Five neutrons in the 0k17/2 shell with a Gaussian force: bounds on the lowest I = 1/2 level

Five neutrons occupy one j = 17/2 orbit, a finite basis of 18 states. In MeV,
H = −2 n₀ − 1.55 n₂ − 0.92 n₄ − 0.47 n₆ − 0.19 n₈ + 0.02 n₁₀ + 0.22 n₁₂ + 0.48 n₁₄ + n₁₆,
where n_J counts the pairs of angular momentum J = 0, 2, …, 16. The pair energies come, scaled and rounded, from an attraction ∝ exp(−r²/μ²) in even partial waves, and a repulsion half as strong in odd ones, with μ = 1.5 in units of the oscillator length. Bound E, the lowest of the three levels with total spin I = 1/2.

Bounds are rounded outwards (lower ones down, upper ones up), and the certificate's collected terms down. Gaps and percentages come from the printed numbers.

⟨H⟩ depends only on the mean n_J ≥ 0, so minimizing it under any conditions that every state obeys bounds E from below. There are 5·4/2 = 10 pairs, so E ≥ 10·(−2) = −20. Written as a sum over pairs, I² fixes X = 6 n₂ + 20 n₄ + 42 n₆ + 72 n₈ + 110 n₁₀ + 156 n₁₂ + 210 n₁₄ + 272 n₁₆ at I(I + 1) + 5·3·j(j + 1) = 3/4 + 4845/4 = 1212. These sum rules give −6.64, at n₀ = 377/68 and n₁₆ = 303/68.

The square of the rank-k multipole operator (k = 2, …, 17) can't be negative. Recoupled into pairs, it is G_k = 5 + 2 Σ R_k(J) n_J ≥ 0, with R_k(J) = −18{17/2 17/2 J; 17/2 17/2 k} (a 6j symbol). With v particles unpaired (the seniority), the quasi-spin Casimir gives n₀ = (5 − v)(15 − v)/36. Only v = 5 occurs here, so n₀ = 0.

Of these 17 inequalities the minimum violates nine. Each step imposes the violated one that raises the bound most. Only the closest runners-up are named, and bounds come from the unrounded minima.
1. G₁₇ ≈ 5 − 2 n₀ − 1.4316 n₂ − 0.6507 n₄ − 0.1839 n₆ − 0.0311 n₈ − 0.003 n₁₀ − 0.0001 n₁₂ − 3×10⁻⁶ n₁₄ − 2×10⁻⁸ n₁₆ is −6.09 there. Imposing G₁₇ ≥ 0 gives E ≥ −3.17, at n₀ ≈ 1.53, n₄ ≈ 2.98 and n₁₄ ≈ 5.49. In its place, G₃ (which was −8.0) would give −3.66, n₀ ≤ 0 would give −4.46 and G₇ (which was −8.1) would give −4.80.
2. G₃ = 5 − (9044 n₀ + 7091 n₂ + 3241 n₄ − 994 n₆ − 3766 n₈ − 3595 n₁₀ − 329 n₁₂ + 3640 n₁₄ + 1904 n₁₆)/4522 is −4.6 there. Imposing G₃ ≥ 0 gives E ≥ −3.13, at n₀ ≈ 2.50, n₁₂ ≈ 6.84, n₁₄ ≈ 0.568 and n₁₆ ≈ 0.0968. In its place, n₀ ≤ 0 would give −3.16, G₉ (which was −0.88) would give −3.17 and G₁₁ (which was −1.1) would give −3.17.
3. Imposing n₀ ≤ 0 gives E ≥ −2.65, at n₂ ≈ 3.49, n₁₀ ≈ 1.41, n₁₂ ≈ 3.02 and n₁₆ ≈ 2.07. In its place, G₁₃ (which was −1.9) would give −3.03.
4. G₅ ≈ 5 − 2 n₀ − 0.983 n₂ + 0.4206 n₄ + 0.8345 n₆ + 0.0042 n₈ − 0.7209 n₁₀ − 0.0181 n₁₂ + 0.707 n₁₄ − 0.9303 n₁₆ is −1.43 there. Imposing G₅ ≥ 0 gives E ≥ −2.59, at n₂ ≈ 3.28, n₁₀ ≈ 0.496, n₁₂ ≈ 4.79 and n₁₆ ≈ 1.43. In its place, G₁₂ (which was −0.63) would give −2.62.
5. G₁₂ ≈ 5 + 2 n₀ − 1.0065 n₂ + 0.7724 n₄ − 0.6705 n₆ + 0.5802 n₈ − 0.3031 n₁₀ − 0.5584 n₁₂ − 0.0918 n₁₄ − 0.0025 n₁₆ is −1.13 there. Imposing G₁₂ ≥ 0 gives E ≥ −2.53, at n₂ ≈ 3.30, n₈ ≈ 0.873, n₁₂ ≈ 3.90, n₁₄ ≈ 0.0649 and n₁₆ ≈ 1.87.
Now all 17 hold, and G₁₇ is no longer tight. For a certificate, subtract the conditions with rounded multipliers, collect terms, and give all 10 pairs the lowest coefficient:
H ≥ H − 0.283 G₃ − 0.372 (−n₀) − 0.0606 G₅ − 0.0516 G₁₂ − 0.00816 (X − 1212)
≥ 7.9139 − 1.0440 n₀ − 1.0437 n₂ − 0.9458 n₄ − 0.8909 n₆ − 1.0435 n₈ − 1.0433 n₁₀ − 1.0437 n₁₂ − 1.0440 n₁₄ − 1.0439 n₁₆
≥ 7.9139 − 10·1.0440 ≥ −2.53.
Leaving out one group at a time, the linear program falls to −4.26 without the odd-rank G_k, to −2.95 without seniority and to −2.59 without the even-rank G_k.

Trial states in this sector bound E from above. One of greatest G₂, with n_J ≈ 0, 0.77, 1.41, 0.73, 2.21, 0.84, 1.34, 0.76, 1.94, gives E ≤ −0.62. The best I = 1/2 vector in 325 determinants (0.1 s), with n_J ≈ 0, 1.02, 0.81, 0.97, 1.87, 1.75, 0.62, 1.32, 1.65, gives E ≤ −0.68. The best vector's excess of 1.85 MeV over −2.53 comes from the certificate's terms (multiplier times value in the unrounded state), led by 0.283·4.26 for G₃ (65%), 0.0516·4.03 for G₁₂ (11%), 0.0606·3.27 for G₅ (11%), 0.1531·0.968 for n₆ (8%) and 0.0982·0.811 for n₄ (4%). The other 1% is rounding and smaller terms.

For O of the form a†a†a† (T1) or a†a†a (T2), the three-body terms of O†O + OO† ≥ 0 cancel, which leaves 46 matrix conditions on the n_J, of size ≤ 9. Step 5 violates 21, above all T2 at rank 11/2. That one implies −57 n₀ − 64 n₂ + 84 n₄ + 122 n₆ + 7 n₈ − 19 n₁₀ + 22 n₁₂ + 77 n₁₄ − 34 n₁₆ ≥ 0, where step 5 has −178, and this cut alone gives −2.41. With all 46, a minimum (uncertified) has n_J ≈ 0, 2.42, 0.46, 0.00, 0.88, 1.31, 2.08, 1.91, 0.94.
conditions | E ≥ | gap | time
sum rules | −6.64 | 255% | <1 ms
linear program | −2.53 | 79% | 3 ms
+ T1 | −2.53 | 79% | 50 ms
+ T2 | −2.01 | 57% | 0.1 s
Gaps to the upper bound are shares of the 2.34 MeV of binding below 1.66, the mean energy of all states. So −2.01 ≤ E ≤ −0.68 MeV, with the lower bound from the T2 row, whose own certificate isn't printed.

Nearby spins have these numbers of levels, two lower bounds and upper bound.
I | levels | linear program | + T1, T2 | E ≤
1/2 | 3 | −2.53 | −2.01 | −0.68
3/2 | 5 | −2.71 | −2.36 | −0.76
5/2 | 8 | −2.67 | −2.32 | −0.80
7/2 | 10 | −2.61 | −2.27 | −1.04
9/2 | 13 | −2.54 | −2.20 | −1.27
11/2 | 14 | −2.45 | −2.11 | −1.42
13/2 | 16 | −2.34 | −2.01 | −1.45
15/2 | 17 | −2.22 | −1.89 | −1.57
A further trial vector, of unrestricted spin, puts the ground state at or below −1.63. Run on all 32 possible spins, listed or not, the linear program leaves I ≤ 21/2 for it, the least bound among the rest being −1.55 at I = 23/2. Adding T1 and T2 leaves I ≤ 17/2, the least bound among the rest being −1.61 at I = 19/2.